Choosing moments to bound the energy of a C₁₂H₁₂ non-Kekulé diradical with one octagon in the Pariser–Parr–Pople model

The molecule is C₁₂H₁₂, with the SMILES [CH2]C=CC1=CC=CC([CH2])=CC=C1. Its 12 carbons, numbered in that order, have one π orbital each, and the 12 bonds are 1–2–…–9, 10–11–12, 4–12 and 8–10. The Hamiltonian is H = −t Σ hᵢⱼ + U Σ nᵢ↑nᵢ↓ + Σ Vᵢⱼ(nᵢ − 1)(nⱼ − 1), where hᵢⱼ = Σσ (c†ᵢσ cⱼσ + h.c.) hops along a bond. Here t = 2.4 eV and U = 11.26 eV. The geometry is idealized as flat, with bonds of 1.4 Å, regular rings, radial bonds from the rings and 120° angles in the chains; 1–2–3–4 and 2–3–4–12 are trans. The last sum has each pair of atoms once. At r Å apart, Vᵢⱼ is Ohno's form U/√(1 + (Ur/14.4)²) rounded to 0.01 eV, which at the shortest distances gives 7.59 eV at 1.40 Å, 5.42 eV at 2.33 Å and 5.25 eV at 2.425 Å.

E₀ is the lowest energy of this finite lattice model with 12 π electrons. Which of 10 families of constraints raise a lower bound on it most cheaply?

Bounds are rounded outwards (lower ones down, upper ones up). Unless stated otherwise, gaps and percentages come from the printed numbers.

The Hückel levels are ±5.199, ±4.379, ±3.394, ±3.102, ±1.329 and 0 (twice) eV, so 12 free electrons leave an open shell, with two in the two orbitals at 0 eV, at a total of −34.81 eV. With the interaction, the best determinant found, with Sᶻ = 1, gives E₀ ≤ −23.348 eV, and a Lanczos vector of spin 1 over 853,776 determinants gives E₀ ≤ −24.675 eV. Their difference, 1.327 eV, serves as the correlation energy.

A ground state makes the matrix ⟨A†B⟩ positive semidefinite for A, B in any list of operators, and has ⟨A†(Σnᵢ − 12)⟩ = 0, so the least ⟨H⟩ under these conditions is a lower bound. The first list has 1, cᵢσ, nᵢ, nᵢ↑nᵢ↓, cᵢ↑cᵢ↓, the spins Sᵢ and their adjoints. Averaging over spin rotations and particle–hole conjugation leaves 311 unknown moments, and the bound is −34.807 eV, which up to rounding is no better than dropping the interaction. No state has the optimal moments found. They make atom 2 empty, single and double with probabilities p₀ = 0.000, p₁ = 1.000 and p₂ = 0.000, for which Cauchy–Schwarz limits √(⟨h₁₂⟩² + ⟨h₂₃⟩²) to √(8p₁)(√p₀ + √p₂) = 0.00, yet they have √(1.610² + 1.126²) = 1.96.

At atom 4 the equations of motion are
  [c₄↑, H] = −2.4c₃↑ − 2.4c₅↑ − 2.4c₁₂↑ + 11.26n₄↓c₄↑ + φc₄↑,
  [n₄↓c₄↑, H] = 11.26n₄↓c₄↑ + φn₄↓c₄↑ − 2.4(n₄↓c₃↑ − S⁻₄c₃↓ + c†₃↓c₄↑c₄↓) − 2.4(n₄↓c₅↑ − S⁻₄c₅↓ + c†₅↓c₄↑c₄↓) − 2.4(n₄↓c₁₂↑ − S⁻₄c₁₂↓ + c†₁₂↓c₄↑c₄↓),
where φ = 7.59(n₃ − 1) + 7.59(n₅ − 1) + 7.59(n₁₂ − 1) + 5.25(n₂ − 1) + … is the potential of the other atoms.
They suggest some of these 10 candidates, each taken together with adjoints, spin-rotated images and i ↔ j:
- Hubbard operators: nᵢ↓cᵢ↑ on the 12 atoms
- singlet pairs: cᵢ↑cⱼ↓ − cᵢ↓cⱼ↑ on the 12 bonds
- triplet pairs: cᵢ↑cⱼ↑ on the 12 bonds
- spin-dressed electrons: Sᶻᵢcⱼ↑ + S⁻ᵢcⱼ↓ on the 12 bonds
- pair-dressed holes: c†ⱼ↓cᵢ↑cᵢ↓ on the 12 bonds
- electron triples: cᵢ↑cᵢ↓cⱼ↑ on the 12 bonds
- exchange operators: Sᵢ·Sⱼ on the 12 bonds
- distant charge dressings: nᵢcₖ↑ on the 14 pairs i, k two bonds apart
- distant hops: c†ᵢσ cₖσ′ on the 14 pairs i, k two bonds apart
- two-site density matrices: ρ ⪰ 0 on the 12 bonds

Each round tries every candidate left. The table gives the share of the remaining gap that it closes, and in brackets the moments that it adds. Of those that close at least 2% and a third of the round's largest share, the best per added moment is kept. A row ends when its family is kept. We stop after six rounds. Figures for sets whose bounds aren't printed use unrounded values.

candidate | round 1 | round 2 | round 3 | round 4 | round 5 | round 6
Hubbard operators | 49% (97) | 39% (85)
singlet pairs | 26% (66) | 9% (66) | 0% (66) | 0.4% (66) | 0.2% (66) | 0.2% (52)
triplet pairs | 0% (66) | 0% (66) | 0% (66) | 0% (66) | 0% (66) | 0% (52)
spin-dressed electrons | 0% (250) | 27% (238) | 22% (358)
pair-dressed holes | 26% (224) | 13% (224) | 3% (344) | 2% (580) | 4% (800)
electron triples | 0% (158) | 3% (146) | 0% (146) | 0% (146) | 0% (146) | 1% (104)
exchange operators | 0% (186) | 0% (186) | 0% (186) | 0% (186) | 0% (186) | 0% (186)
distant charge dressings | 0% (306) | 4% (306) | 24% (438) | 14% (716)
distant hops | 0% (634) | 4% (634) | 0% (606) | 0.4% (562) | 0.5% (508) | 2% (494)
two-site density matrices | 21% (12)

round | added | moments | largest block | seconds for the kept set | E₀ ≥ | gap/correlation energy
1 | two-site density matrices | 323 | 13 | 0.2 | −32.713 | 606%
2 | Hubbard operators | 408 | 24 | 0.3 | −29.590 | 370%
3 | spin-dressed electrons | 766 | 48 | 0.8 | −28.515 | 289%
4 | distant charge dressings | 1482 | 76 | 3.3 | −27.978 | 249%
5 | pair-dressed holes | 2282 | 100 | 9.7 | −27.852 | 239%
6 | distant hops | 2776 | 100 | 12 | −27.786 | 234%

The spin-dressed electrons work together with the two-site density matrices: they raise the bound by under 0.001 eV in round 1, but by 2.155 eV in round 2. Once the Hubbard operators are in, the gain from pair-dressed holes falls from 1.005 eV to 0.133 eV. Leaving one family out of the final set multiplies its gap by 1.02 (two-site density matrices), 1.33 (Hubbard operators), 1.11 (spin-dressed electrons), 1.18 (distant charge dressings), 1.06 (pair-dressed holes) and 1.02 (distant hops).

Here are some uncertified moments of the optima found, beside the trial state's. Spin correlations are left out where the energy needn't fix them yet.

moment | round 1 | round 2 | round 6 | trial state
⟨n₁↑n₁↓⟩ | 0.079 | 0.120 | 0.138 | 0.139
⟨n₂↑n₂↓⟩ | 0.079 | 0.189 | 0.195 | 0.187
⟨n₃↑n₃↓⟩ | 0.061 | 0.152 | 0.176 | 0.160
⟨n₄↑n₄↓⟩ | 0.062 | 0.209 | 0.222 | 0.200
⟨n₅↑n₅↓⟩ | 0.057 | 0.159 | 0.177 | 0.162
⟨h₁₂⟩ | 1.444 | 1.505 | 1.491 | 1.548
⟨h₂₃⟩ | 1.288 | 1.158 | 1.100 | 1.003
⟨h₃₄⟩ | 1.130 | 1.128 | 1.181 | 1.124
⟨h₄₅⟩ | 1.055 | 1.031 | 1.000 | 0.963
⟨h₄,₁₂⟩ | 1.050 | 1.026 | 1.009 | 0.954
⟨S₁·S₂⟩ | – | – | −0.344 | −0.372
⟨S₂·S₃⟩ | – | – | −0.190 | −0.171
⟨S₃·S₄⟩ | – | – | −0.181 | −0.211
⟨S₄·S₅⟩ | – | – | −0.122 | −0.158

The mean occupations per one-electron orbital, each rounded on its own, are:

level | round 1 | round 2 | round 6 | trial state
−5.199 | 1.996 | 1.996 | 1.984 | 1.972
−4.379 | 1.997 | 1.993 | 1.981 | 1.958
−3.394 | 2.000 | 1.986 | 1.975 | 1.938
−3.102 | 1.986 | 1.978 | 1.959 | 1.925
−1.329 | 1.994 | 1.836 | 1.886 | 1.786
0.000 | 1.000 | 1.000 | 1.000 | 1.000
1.329 | 0.006 | 0.164 | 0.114 | 0.214
3.102 | 0.014 | 0.022 | 0.041 | 0.075
3.394 | 0.00008 | 0.015 | 0.025 | 0.062
4.379 | 0.003 | 0.007 | 0.019 | 0.042
5.199 | 0.004 | 0.004 | 0.015 | 0.028

With the multipliers checked in interval arithmetic, the families kept give −27.786 ≤ E₀ ≤ −24.675 eV. For the plain Hubbard model on the same graph, in units of t, here is the bracket with the first list and Hubbard operators, and the share of it that one more family closes.

model | Hubbard, U = 1t | Hubbard, U = 2t | Hubbard, U = 4t
E₀ ≤ | −11.872 | −9.706 | −6.685
E₀ ≥ | −12.266 | −10.495 | −7.953
singlet pairs | 0% | 0% | 0%
triplet pairs | 0% | 0% | 0%
spin-dressed electrons | 61% | 59% | 55%
pair-dressed holes | 8% | 7% | 6%
electron triples | 0% | 0% | 0%
exchange operators | 0% | 0% | 0%
distant charge dressings | 14% | 9% | 4%
distant hops | 0% | 0% | 0%
two-site density matrices | 0% | 0% | 0%